Weighted clusters for the spin-1 bilinear-biquadratic model on the martini lattice with centred triangles, J = (1, 1, 1), b = −1

Spins 1 sit on the infinite martini lattice with centred triangles. Its 2D cell has five sites (A1 to A3, B, C), and B(0,−1) is B shifted by (0,−1) cells. Each cell's nine bonds form three symmetry classes:
class 1, J₁ = 1: A1–A2, A1–A3, A2–A3 (making triangles)
class 2, J₂ = 1: A1–B(0,−1), A2–B, A3–B(−1,0) (making three-arm stars)
class 3, J₃ = 1: A1–C, A2–C, A3–C (spokes, making three-arm stars)
H = Σ J [Sᵢ·Sⱼ + b (Sᵢ·Sⱼ)²] counts each bond once, with b = −1 and ħ = 1. Bound the ground-state energy per site, e.

Bounds are rounded outwards (lower ones down, upper ones up). Unless stated otherwise, gaps and percentages come from the printed numbers.

Let c₁, c₂, c₃ be the means of ⟨S·S⟩ over each class and q₁, q₂, q₃ those of ⟨(S·S)²⟩ over each class. Then e = 0.6 c₁ + 0.6 c₂ + 0.6 c₃ − 0.6 q₁ − 0.6 q₂ − 0.6 q₃. One bond has S·S = −2, −1, 1 at total spin 0, 1, 2, with levels −6, −2, 0. Term by term, e ≥ −(9/5) × 6 = −10.8000.

Any state bounds e from above. These repeat a unit along the given cell vectors, perhaps with commuting or disjoint gates on top, so that interval arithmetic can evaluate them on the infinite lattice.
optimized unit | repeated by | e ≤
ten unentangled spins | (1,0) (1,−2) | −4.2 + 10⁻⁶
one 10-site cluster | (1,0) (1,−2) | −5.2165
two 10-site clusters joined by four 3-site gates | (2,−2) (1,1) | −5.3289

For Anderson's cluster bound, spread one cell's total couplings, 3 for c₁, 3 for c₂, 3 for c₃, −3 for q₁, −3 for q₂ and −3 for q₃, over the matching terms in a cluster, to make an operator W. Averaged over its symmetry copies, ⟨W⟩ = 5e in the ground state, so e ≥ λ/5 for its lowest eigenvalue λ. The weights can be tuned, and other terms added with weights that cancel over equivalent places, since neither changes that average. These are five of 20 clusters tried with tuned weights, each the best trade-off of bound and simplicity in its size range, except III, picked as a weaker contrast:
I, A1 with three of its four neighbours and two further sites: A1, C, A2, A3, B, B(−1,0)
II, A1 with its four neighbours and two further sites: A1, C, B(0,−1), A2, A3, A2(0,−1), A3(1,−1)
III, C with its three neighbours and three further sites: C, A1, A2, A3, B, B(−1,0), B(0,−1)
IV, A1 with three of its four neighbours and four further sites: A1, C, A2, A3, B, B(−1,0), A2(−1,0), A3(1,0)
V, A1 with its four neighbours and four further sites: A1, C, B(0,−1), A2, A3, A2(0,−1), A3(1,−1), B, B(−1,0)

The table has certified lower bounds on e, with the number of free weights in brackets. The gap is from a row's best bound to the best trial state's energy, relative to 2.9289, that state's depth below the infinite-temperature energy −2.4.
cluster | sites | bonds by class | equal weights | tuned weights | added pair terms | added four-site terms | gap | seconds
I | 6 | 3+2+3 | −6.3096 | −5.8579 (4) | −5.8438 (6) | −5.8431 (12) | 18% | 0.2
II | 7 | 3+3+3 | −6.0911 | −5.6818 (6) | −5.6563 (8) | −5.6518 (10) | 11% | 0.5
III | 7 | 3+3+3 | −5.8415 | none free | none free | none free | 18% | <0.1
IV | 8 | 3+4+3 | −6.3078 | −5.7251 (6) | −5.7181 (8) | −5.7161 (14) | 13% | 2
V | 9 | 3+5+3 | −5.7640 | −5.5942 (8) | −5.5461 (18) | not run | 7.4% | 4
On V, tuned weights close 39% of the gap from −5.7640 and added pair terms 11%. The 7 sites of II beat the 8 of IV by 0.0643.

Number the sites of V from 1 to 9. Each row's terms share its weight evenly.
for | terms | equal weight | mean in a ground state of that W | tuned weight
c₁ | 1–4, 1–5 | 2 | −0.415 | 2.37
c₁ | 4–5 | 1 | −0.769 | 0.63
c₂ | 1–3 | 0.6 | −0.373 | 1.04
c₂ | 3–6, 3–7 | 1.2 | −1.394 | 0.39
c₂ | 4–8, 5–9 | 1.2 | −0.982 | 1.57
c₃ | 1–2 | 1 | −1.070 | 0.56
c₃ | 2–4, 2–5 | 2 | −0.429 | 2.44
q₁ | 1–4, 1–5 | −2 | 2.288 | −1.98
q₁ | 4–5 | −1 | 2.479 | −1.02
q₂ | 1–3 | −0.6 | 1.654 | −1.41
q₂ | 3–6, 3–7 | −1.2 | 2.893 | −0.94
q₂ | 4–8, 5–9 | −1.2 | 2.520 | −0.65
q₃ | 1–2 | −1 | 3.029 | −1.66
q₃ | 2–4, 2–5 | −2 | 2.323 | −1.34
Equal weights let q₂ be 1.654 on 1–3 but 2.893 on the equivalent 3–6. Tuning gives these two terms the weights −1.4 and −0.47, and both means become 2.544 in a mixture of the tuned W's lowest states. For total Sᶻ = 1, 2, 3, 4, 5, W's lowest levels are −27.9805, −27.9805, −27.9805, −25.7424, −24.7565, and no other sector goes below the least of them. With these rounded weights, interval Cholesky factorization proves W ≥ −27.9806, so e ≥ −5.5962. The table's −5.5942 comes from a separate certificate, with the weights tuned to seven decimals.

That optimum still tells apart operators that the lattice makes equivalent. Added terms equalize the sets (a), (b) and (c) in turn, each the best of up to four tried, using three of the ten further free weights.
set | added terms | mean just before its turn | weight
(a) | (S·S)² on 3–8, 3–9 | 1.657 | −0.21
(a) | (S·S)² on 8–9 | 2.663 | 0.21
(b) | S·S on 1–6, 1–7 | 0.441 | −0.51
(b) | S·S on 6–7 | 0.684 | 0.51
(c) | (S·S)² on 1–6, 1–7 | 1.314 | −0.38
(c) | (S·S)² on 6–7 | 1.571 | 0.38
The 14 earlier weights are now 1.91, 1.09, 0.87, 0.62, 1.51, 0.95, 2.05, −2.33, −0.67, −1.33, −0.92, −0.75, −1.35, −1.65. With this rounding, W ≥ −27.7665, so e ≥ −5.5533, a gain of 0.0429. With unrounded weights, the three steps bring 48.5%, 22.2% and 29.3% of the gain. The table's −5.5461 comes from a separate certificate, with all 18 free weights tuned to seven decimals.

The best lower bound is the table's entry for V with added pair terms, whose certificate isn't printed. So −5.5461 ≤ e ≤ −5.3289, which is 1.1289 to 1.3461 below the unentangled state's −4.2. Diagonalizing 10 sites with periods (1,0) (1,−2) gives an uncertified −5.5298.
uncertified mean | optimum of cluster V | best trial state | difference × coefficient in e
c₁ | −0.4781 | −0.5073 | −0.0175
c₂ | −0.9958 | −0.8449 | 0.0905
c₃ | −0.6230 | −0.6241 | −0.0007
q₁ | 2.2056 | 2.2385 | −0.0197
q₂ | 2.4735 | 2.1936 | 0.1679
q₃ | 2.4673 | 2.4733 | −0.0036
The last column adds up to 0.2169, which differs from cluster V's gap of 0.2172 owing to rounding.

Retuning cluster II, without added terms, at other values of b gives these bounds, beside some of its uncertified means:
b | e ≥ | q₁ | q₂ | q₃
−1.75 | −8.9964 | 2.28 | 2.56 | 2.56
−1.5 | −7.8877 | 2.27 | 2.56 | 2.55
−1.25 | −6.7822 | 2.25 | 2.56 | 2.54
−0.75 | −4.5895 | 2.19 | 2.55 | 2.50
−0.5 | −3.5113 | 2.14 | 2.53 | 2.44
0 | −1.4910 | 1.58 | 2.34 | 1.64
Used as a trial state at another b, the original ground state has energy e + (0.6 q₁ + 0.6 q₂ + 0.6 q₃)(b + 1), which can't be below that row's bound. Since e ≤ −5.3289, b = 0 gives 0.6 q₁ + 0.6 q₂ + 0.6 q₃ ≥ (−1.4910 + 5.3289)/1 ≥ 3.837 and b = −1.75 gives 0.6 q₁ + 0.6 q₂ + 0.6 q₃ ≤ (−8.9964 + 5.3289)/(−0.75) ≤ 4.890.